Building the Kantorovich potential of three electrons on 6 sites of a simple cubic lattice

A finite lattice model has three electrons, at most one per site. The sites are A (1,0,0), B (1,0,1), C (2,0,1), D (0,0,2), E (1,0,2), F (1,0,3). The screened pair energy 200 exp(−r/5)/r is rounded to w = 164, 107, 67, 57, 37 at squared distances r² = 1, 2, 4, 5, 9. The mean occupations are ρ = A 0.55, B 0.7, C 0.65, D 0.5, E 0.45, F 0.15. A plan is a mixture of configurations (lists of occupied sites) with these means, and V is the least mean repulsion of any plan. No quantum state with these occupations has less.

The pair energies are
    B   C   D   E   F
A 164 107  57  67  37
B     164 107 164  67
C          57 107  57
D             164 107
E                 164

Given any potential u on the sites, call a configuration's repulsion minus its sum of u its net energy. If c is the lowest of the 20 net energies, averaging gives V ≥ c + Σ u_i ρ_i. Start from the Hartree potential Σ_{j≠i} w_ij ρ_j, rounded: u = A 249, B 334, C 259, D 233, E 328, F 232. The lowest is ACE, with c = 281 − 249 − 259 − 328 = −555, so V ≥ −555 + 838 = 283.

If every lowest configuration has at most k electrons in a set S, but ρ(S) > k, raising u on S by δ gains δ(ρ(S) − k), until a fuller configuration ties. Each step scans many sets for an S with a large gain. It lists the configurations that are lowest, then one that ties with them soonest and its present net energy.
1. S = BDE has ρ = 1.65 but gets 1 from ACE. ADE has 2 there, at 288 − 249 − 233 − 328 = −522, so δ = 33. Now u = (249, 367, 259, 266, 361, 232), c = −588, V ≥ 304.45.
2. S = ABCD has ρ = 2.4 but gets 2 from ACE, ADE. BCD has 3 there, at 328 − 367 − 259 − 266 = −564, so δ = 24. Now u = (273, 391, 283, 290, 361, 232), c = −636, V ≥ 314.05.
3. S = ABF has ρ = 1.4 but gets 1 from ACE, ADE, BCD. ABF has 3 there, at 268 − 273 − 391 − 232 = −628, so δ = 8/2 = 4. Now u = (277, 395, 283, 290, 361, 236), c = −640, V ≥ 315.65.
4. S = BE has ρ = 1.15 but gets 1 from ABF, ACE, ADE, BCD, BDF. ABE has 2 there, at 395 − 277 − 395 − 361 = −638, so δ = 2. Now u = (277, 397, 283, 290, 363, 236), c = −642, V ≥ 315.95.

The lowest configurations can now be mixed into ρ, and such a plan attains the bound:
probability | configuration | repulsion | sum of u
0.4 | BCD | 164 + 107 + 57 = 328 | 970
0.25 | ACE | 107 + 67 + 107 = 281 | 923
0.15 | ABE | 164 + 67 + 164 = 395 | 1037
0.1 | ABF | 164 + 37 + 67 = 268 | 910
0.05 | ADE | 57 + 67 + 164 = 288 | 930
0.05 | BDF | 107 + 67 + 107 = 281 | 923
Hence V = 0.4·328 + 0.25·281 + 0.15·395 + 0.1·268 + 0.05·288 + 0.05·281 = 315.95, which is 102.89 below the mean field, Σ_{i<j} w_ij ρ_i ρ_j ≈ 418.84. Relative to that 102.89, the gap was 32% initially, 11% after step 1, 1.8% after step 2 and 0.29% after step 3.

Other starting points would have given:
trial potential | u, rounded | lowest | V ≥ | gap
zero | 0, 0, 0, 0, 0, 0 | ACF, ADF | 201 | 112%
the Fermi–Amaldi potential, 2/3 of Σ_{j≠i} w_ij ρ_j | 166, 223, 173, 155, 219, 154 | ACF | 267 | 48%
the potential of ρ less the one unit of charge nearest the site (its own first) | 175, 285, 201, 154, 238, 115 | ACE | 294.75 | 21%